He₂³⁺ along a magnetic field of 4.7e9 T

Nuclei of charges 2 and 2 are fixed on the z axis at −0.045 and 0.045, at distances r₁ and r₂ from the electron. In atomic units the nonrelativistic electron has H = ½(p + A)² − 10000 − 2/r₁ − 2/r₂, with A = 10000(−y, x, 0), so B = 20000, and the lowest Landau level is at 0. In the 3D continuum, enclose E, the lowest level with L_z = 0.

Bounds, including those on constants and percentages, are rounded outwards (lower ones down, upper ones up), as are the least and greatest depths. Gaps and percentages come from the printed numbers.

A share 0.04 of p²/2 holds the united charge's level n = 1 at −8/0.04, and lowers the Landau level by 10000(1 − √0.96) ≈ 202.04, so E ≥ −403.

The Landau level n costs 20000n. Let Vₙ(z) be the attraction's element between levels 0 and n. A unit charge at the origin has V₀ = 100·g, with ζ = 100·|z| and g = √π exp(ζ²) erfc ζ. That peaks at √(10000π) ≤ 178, where (Vₙ/V₀)² = 1/4, 9/64 and 25/256 for n = 1, 2, 3, and falls as 1/|z| − 0.00005/|z|³. On n ≥ 1, a computed matrix norm gives 1/r ≤ 1.61n√B, so the attraction uses at most 4·1.61/√20000 ≤ 0.046 of those levels' cost. Completing the square on them puts E between the lowest levels of the 1D wells V₀ (of all the nuclei) and
  W = V₀ + Y/0.954,  Y = Σ Vₙχₙ over all n ≥ 1.
Freezing z gives χₙ = Vₙ/(20000n), and Schur's test allows the smoothed χₙ = (20000n + ½p_z²)⁻¹Vₙ. The table's Y is summed from unrounded Vₙ.
z | axial attraction | V₀ | V₁ | V₂ | frozen Y | smoothed Y
0 | 88.9 | 86.8 | 1.92 | 0.12 | 1.8e-4 | 2.2e-4
0.045 | ∞ | 377 | 177 | 130 | 2.8 | 1.4
0.0475 | 822 | 295 | 104 | 64 | 0.72 | 0.58
0.05 | 421 | 239 | 63.8 | 33 | 0.24 | 0.26
0.055 | 220 | 171 | 27.5 | 10 | 0.041 | 0.058
0.065 | 118 | 109 | 7.48 | 1.4 | 0.0029 | 0.0045
0.095 | 54.3 | 53.5 | 0.752 | 0.037 | 2.8e-5 | 3.2e-5
0.245 | 16.9 | 16.9 | 0.0165 | 5.3e-5 | 1.4e-8 | 1.4e-8

A well of given area binds most as a delta function. With V₀ ≤ min(178, 1/distance) per unit charge, V₀'s part above 120 has area at most 8 ln(712/120), and the frozen term adds 0.046, making 14.3 at most. So E ≥ −120 − 14.3²/2 ≥ −223.

The nodes of u″ = −q²u, q² = 2(depth + ε), count the levels below ε. Take ε = −121.1 with the frozen W's greatest depth in each step, and ε = −74.3 with V₀'s least. Start from u′(0) = 0, by symmetry, and carry q and u′/u unrounded.
z | greatest | q | final u′/u | least | q | final u′/u
0 to 0.021 | 108 | 5.12i | 0.548 | 86.8 | 5.00 | −0.527
0.021 to 0.031 | 147 | 7.20 | 0.0290 | 107 | 8.09 | −1.19
0.031 to 0.038 | 211 | 13.4 | −1.23 | 145 | 11.9 | −2.20
0.038 to 0.042 | 285 | 18.1 | −2.56 | 210 | 16.5 | −3.32
0.042 to 0.046 | 380 | 22.8 | −4.68 | 283 | 20.4 | −5.06
0.046 to 0.05 | 342 | 21.0 | −6.58 | 239 | 18.1 | −6.51
0.05 to 0.055 | 240 | 15.4 | −8.04 | 171 | 13.9 | −7.73
0.055 to 0.063 | 172 | 10.1 | −9.46 | 117 | 9.24 | −8.97
0.063 to 0.08 | 118 | 2.49i | −11.1 | 70.9 | 2.61i | −10.4
0.08 to 0.11 | 71.1 | 10.0i | −12.2 | 43.2 | 7.89i | −12.4
Beyond 0.11 the depths 43.4 and 0 add a node if u′/u < −12.5 and −12.2. With 0 and 1 nodes in z > 0, −121.1 ≤ E ≤ −74.3.

With fine steps, and χ₁ to χ_N smoothed and used in the trial f(z)(|0⟩ + Σχₙ|n⟩):
N | lower | upper | gap/binding | seconds
0 | −96.15 | −96.01 | 0.15% | 0.6
1 | −96.122 | −96.077 | 0.047% | 0.6
3 | −96.116 | −96.093 | 0.024% | 0.7
10 | −96.114 | −96.099 | 0.016% | 0.6
40 | −96.114 | −96.100 | 0.015% | 0.6
Relative gaps use the electron's binding energy at the best upper bound, 96.1, or about 2620 eV. The adiabatic approximation, which keeps V₀ alone, has its level between −96.025 and −96.018. So the fine steps account for a gap of at most 0.0073%, and that approximation misses between 0.078% and 0.100% of the binding. The binding energy is overstated 4.2 times by the shared kinetic energy and 2.3 times by the delta-well inequality.

The adiabatic state has ⟨V₀⟩ ≈ 122 and √⟨z²⟩ ≈ 0.0737 (uncertified), and rms distance from the axis √(2/20000) ≈ 0.0100.

At spacing R the nuclei repel with 4/R:
R | E from | to | total from | to
0.0225 | −124.78 | −124.75 | 52.99 | 53.03
0.045 | −114.51 | −114.49 | −25.63 | −25.60
0.0675 | −104.62 | −104.60 | −45.37 | −45.34
0.09 | −96.12 | −96.10 | −51.68 | −51.65
0.135 | −83.12 | −83.10 | −53.50 | −53.47
0.18 | −74.08 | −74.06 | −51.86 | −51.83
0.36 | −57.17 | −57.15 | −46.06 | −46.03
So the total has a local minimum between R = 0.09 and 0.18. A lone He⁺ with L_z = 0 has its lowest level between −47.50 and −47.49, so at R = 0.135 the ion lies at least 5.97 below that and a distant bare nucleus.